An electron and a repulsive charge in a spherical cavity with a Neumann wall: Temple and Lehmann bounds

In effective atomic units, H = −½∇² + 1/r acts in the 3D continuum region r < 6, with ∂ψ/∂r = 0 at r = 6. Enclose E, the lowest level with ℓ = 3. Levels are counted within that sector.

Bounds, including intermediate ones, are rounded outwards (lower ones down, upper ones up). Gaps and percentages come from the printed numbers.

If E < ρ ≤ E₂, the second level, then (H − E)(H − ρ) ≥ 0. That gives Temple's E ≥ ⟨H⟩ − variance/(ρ − ⟨H⟩) whenever ⟨H⟩ < ρ. Since 1/r ≥ 1/6, and the second level without it is at least 1.023, E₂ ≥ 1.189. Rounding down, take ρ = 1.18.

Put r = 6x and write the radial function as r³ f(x). On 0 < x < 1,
  Hf = [−x f″ − 8f′ + 12f]/(72x).
The measure is x⁸ dx, and f needs f′(1) = −3f(1). The first three basis functions are
  f₁ = 4 − 3x,  Hf₁ = 1/x − 1/2
  f₂ = 5x − 4x²,  Hf₂ = −(5/9)/x + 11/6 − (2/3)x
  f₃ = 6x² − 5x³,  Hf₃ = −3/2 + (37/12)x − (5/6)x²
i, j | ⟨fᵢ, fⱼ⟩ | ⟨fᵢ, Hfⱼ⟩ | ⟨Hfᵢ, Hfⱼ⟩
1, 1 | 97/495 | 17/180 | 23/504
1, 2 | 2/11 | 173/1980 | 317/7560
2, 2 | 73/429 | 295/3564 | 30823/748440
1, 3 | 145/858 | 107/1320 | 461/11880
2, 3 | 29/182 | 269/3432 | 4319/106920
3, 3 | 41/273 | 227/3003 | 6443/154440

Alone, f₁ has ⟨H⟩ = 187/388 ≈ 0.4819588 and variance 5.950e-4. Subtracting 5.950e-4/0.6980 ≈ 0.0008524 gives E ≥ 0.481106.
The 2×2 secular equation 8235ε² − 14870ε + 5252 = 0 has roots 0.48169 and 1.3241 (rounded up), so E ≤ 0.48169. Lehmann's vector, which maximizes the Temple bound, is near
  f = 11f₁ − f₂ = 44 − 38x + 4x²,
  Hf = (104/9)/x − 22/3 + (2/3)x,
with ⟨H⟩ = 138827/287856 ≈ 0.482279 and variance 8.183e-4. Subtracting 8.183e-4/0.6977 ≈ 0.001173 gives E ≥ 0.48110.
The 3×3 secular equation 147960ε³ − 628940ε² + 745563ε − 229684 = 0 has roots 0.48148, 1.3122 and 2.4571 (rounded up), so E ≤ 0.48148. Lehmann's vector is near
  f = 2f₁ + 10f₂ − 5f₃ = 8 + 44x − 70x² + 25x³,
  Hf = −(32/9)/x + 149/6 − (265/12)x + (25/6)x²,
with ⟨H⟩ ≈ 0.4814780 and variance 7.346e-6. Subtracting 7.346e-6/0.6985 ≈ 0.0000105 gives E ≥ 0.4814675.

More polynomials close the gap, which is given relative to Δ = E₂ − E ≈ 0.821:
functions | Ritz upper | Temple with Ritz's vector | Lehmann lower | gap/Δ | seconds
1 | 0.48196 | 0.48110 | 0.48110 | 0.0010 | 0.002
2 | 0.48169 | 0.48098 | 0.48111 | 7.1e-4 | 0.002
3 | 0.4814721 | 0.4814667 | 0.4814675 | 5.6e-6 | 0.003
4 | 0.4814711 | 0.4814694 | 0.4814697 | 1.7e-6 | 0.004
6 | 0.48147087977 | 0.48147087857 | 0.48147087886 | 1.1e-9 | 0.008

The lower bound that each floor gives, with three functions (the last is min Hψ/ψ for a polynomial with one node):
floor | ρ | Lehmann
potential's minimum | 1.189 | 0.48146769
local energy | 1.302 | 0.48147039
At ρ = 1.18, raising the lower bound from 0.4814675 to 0.48147087886 closes 73% of the 3-function gap.

Local-energy bounds on the same level as the outer wall moves:
outer wall's r | lower | upper
4.2 | 0.86165 | 0.86166
5.4 | 0.57005 | 0.57006
6 | 0.48147 | 0.48148
7.8 | 0.31983 | 0.31984